Contact forces on a line: energy bounds for AABBC with masses 4 : 2 : 3

Particles on a continuous line, at zero total momentum, have H = Σpᵢ²/2mᵢ − Σgᵢⱼ δ(xᵢ − xⱼ), with ħ = 1, masses m_A = 4, m_B = 2 and m_C = 3, and couplings g_AA = 0, g_AB = 4, g_AC = 2, g_BB = −1 and g_BC = 0. Like particles are bosons. Bound the bottom E of the spectrum of AABBC, and test its stability.

Bounds given as decimals are rounded outwards (lower ones down, upper ones up), and decimal values of ε down. Percentages come from the printed numbers.

Pairs. If the kinetic energy is shared out as Σaᵢⱼpᵢⱼ², with pᵢⱼ conjugate to xᵢ − xⱼ, each attractive pair contributes at least −g²/4a. With μ the reduced mass, the naive a = 1/(8μ) drops the pairs' overall motion, and Hall and Post's a = (mᵢ + mⱼ)/(2μΣm) does not. Their optimized version also mixes spectators' momenta into each pᵢⱼ (particles are numbered alphabetically). Percentages are gaps to the best upper bound, relative to its size.
The attractive pairs AB and AC get a = (3/32, 7/96) and E ≥ 4 × (−128/3) + 2 × (−96/7) = −4160/21 (225%), or a = (3/20, 49/360) and E ≥ 4 × (−80/3) + 2 × (−360/49) ≥ −121.37 (99%). With p₁₃ = (p₁ − p₃)/2 + (1/24)p₂ + (7/36)p₄ + (49/288)p₅ and p₁₅ = (p₁ − p₅)/2 + (37/206)p₂ + (111/412)(p₃ + p₄), the shares can be a = (0.25907, 0.15496), rounded down, and E ≥ −74.67 (23%).

Orderings. Cut space into the orderings of the particles, and split each contact's g into shares y and y′ for the two orderings that meet there. In one ordering, give the particles numbers u that step up by y from left to right. Completing the squares |∂ᵢΨ + 2mᵢuᵢΨ|², with Σmu shifted to 0, absorbs those shares and leaves the energy ε = −2[Σmu² − (Σmu)²/Σm], so E ≥ min ε. One choice is y = g/2. Another is Barta's, 2mᵢuᵢ = −∂ᵢ ln ψ for ψ = exp(−Σκᵢⱼ|xᵢ − xⱼ|) with κ = μg, and then ε is ψ's local energy. Mirror images are counted together.
Here κ = 0 (AA), 16/3 (AB), 24/7 (AC), −1 (BB) and 0 (BC).
ordering | ε for y = g/2 | 2mu from ψ | its ε
AABBC | −313/15 | −296/21, −296/21, 35/3, 29/3, 48/7 | −114.90
AABCB | −448/15 | −296/21, −296/21, 35/3, 48/7, 29/3 | −114.90
AACBB | −31/5 | −296/21, −296/21, 48/7, 35/3, 29/3 | −114.90
ABABC | −512/3 | −296/21, 1, −24/7, 29/3, 48/7 | −57.76
ABACB | −124 | −296/21, 1, −24/7, 48/7, 29/3 | −57.76
ABBAC | −429/5 | −296/21, 1, −1, 152/21, 48/7 | −39.72
ABBCA | −403/15 | −296/21, 1, −1, 0, 296/21 | −50.17
ABCAB | −1132/15 | −296/21, 1, 0, 24/7, 29/3 | −49.92
ABCBA | −64 | −296/21, 1, 0, −1, 296/21 | −50.17
ACABB | −913/15 | −296/21, 0, −152/21, 35/3, 29/3 | −88.78
ACBAB | −424/5 | −296/21, 0, 1, 24/7, 29/3 | −49.92
BAABC | −256/5 | −29/3, −24/7, −24/7, 29/3, 48/7 | −57.50
BAACB | −388/15 | −29/3, −24/7, −24/7, 48/7, 29/3 | −57.50
BABAC | −2728/15 | −29/3, −24/7, −1, 152/21, 48/7 | −39.47
BACAB | −88 | −29/3, −24/7, 0, 24/7, 29/3 | −49.67
BBAAC | −433/15 | −29/3, −35/3, 152/21, 152/21, 48/7 | −78.33
Halving is limited by BABAC, where u = (0, 2, 4, 6, 7) and E ≥ −2[339 − 61²/15] = −2728/15 (199%). Barta's choice is limited by AABBC, and gives E ≥ −114.90 (89%).

Best shares. Maximizing min ε, with y + y′ ≥ g at each contact, is a convex problem, whose solution is rounded here. The last column compares its multipliers with the orderings' probabilities in the best one-term trial state, each rounded so that they add up to 1.
ordering | y | ε | probability
AABBC | 0, 3.48, −0.5, −0.81 | −61.88 | 0.063 / 0.046
AABCB | 0, 3.47, −1.27, 0.81 | −62.44 | 0.049 / 0.035
AACBB | 0, 2.2, 1.27, −0.5 | −61.90 | 0.039 / 0.028
ABABC | 1.6, 0.52, 2.16, −1.08 | −62.19 | 0.075 / 0.076
ABACB | 1.51, 0.53, 1.14, 1.08 | −61.69 | 0.058 / 0.059
ABBAC | 2.05, −0.5, 1.84, 0.14 | −62.08 | 0.065 / 0.076
ABBCA | 2.32, −0.5, 0.24, 1.86 | −62.05 | 0.037 / 0.039
ABCAB | 1.89, 0, 0.86, 1.79 | −62.40 | 0.059 / 0.062
ABCBA | 2.21, −0.24, −0.24, 2.21 | −62.56 | 0.019 / 0.021
ACABB | 1.38, −0.2, 2.89, −0.5 | −62.11 | 0.056 / 0.044
ACBAB | 1.68, 0, 1.11, 1.68 | −62.13 | 0.057 / 0.059
BAABC | 2.4, 0, 2.69, −1.19 | −62.05 | 0.109 / 0.116
BAACB | 2.49, 0, 1.44, 1.19 | −62.09 | 0.082 / 0.089
BABAC | 1.95, 0.73, 1.31, 0.32 | −62.21 | 0.096 / 0.116
BACAB | 2.11, 0.56, 0.56, 2.11 | −62.05 | 0.043 / 0.047
BBAAC | −0.5, 3.27, 0, 0.62 | −61.85 | 0.093 / 0.087
So E ≥ −62.56, and with six decimals in y, E ≥ −62.08 (2.0%, 0.1 s).

Upper bounds. The state exp(−Σ c × gap between neighbours) is continuous if each rate c depends only on the two groups that the gap separates, and an ordering then has weight Π1/c, as does its mirror image.
Barta's ψ has c = 296/21 (A|ABBC), 29/3 (B|AABC), 48/7 (C|AABB), 592/21 (AA|BBC), 275/21 (AB|ABC), 296/21 (AC|ABB), 64/3 (BB|AAC) and 347/21 (BC|AAB), and the weighted mean of its unrounded ε gives E ≤ −59.21. Rates (15, 9.9, 7.6, 25, 15, 16, 20, 16) give −60.32, and a sum of six such terms gives −60.88 (8.4 s).

Result. The same method bounds the fragments, whose energies are the break-up thresholds. For the whole cluster, −62.08 ≤ E ≤ −60.88. The thresholds obey E(AABB) ≥ −50.07, E(AABC) ≥ −35.04, E(ABC) + E(AB) ≥ −25.17 and E(AAB) + E(BC) ≥ −24.45, and the rest are no lower than the last, so AABBC is stable by at least 10.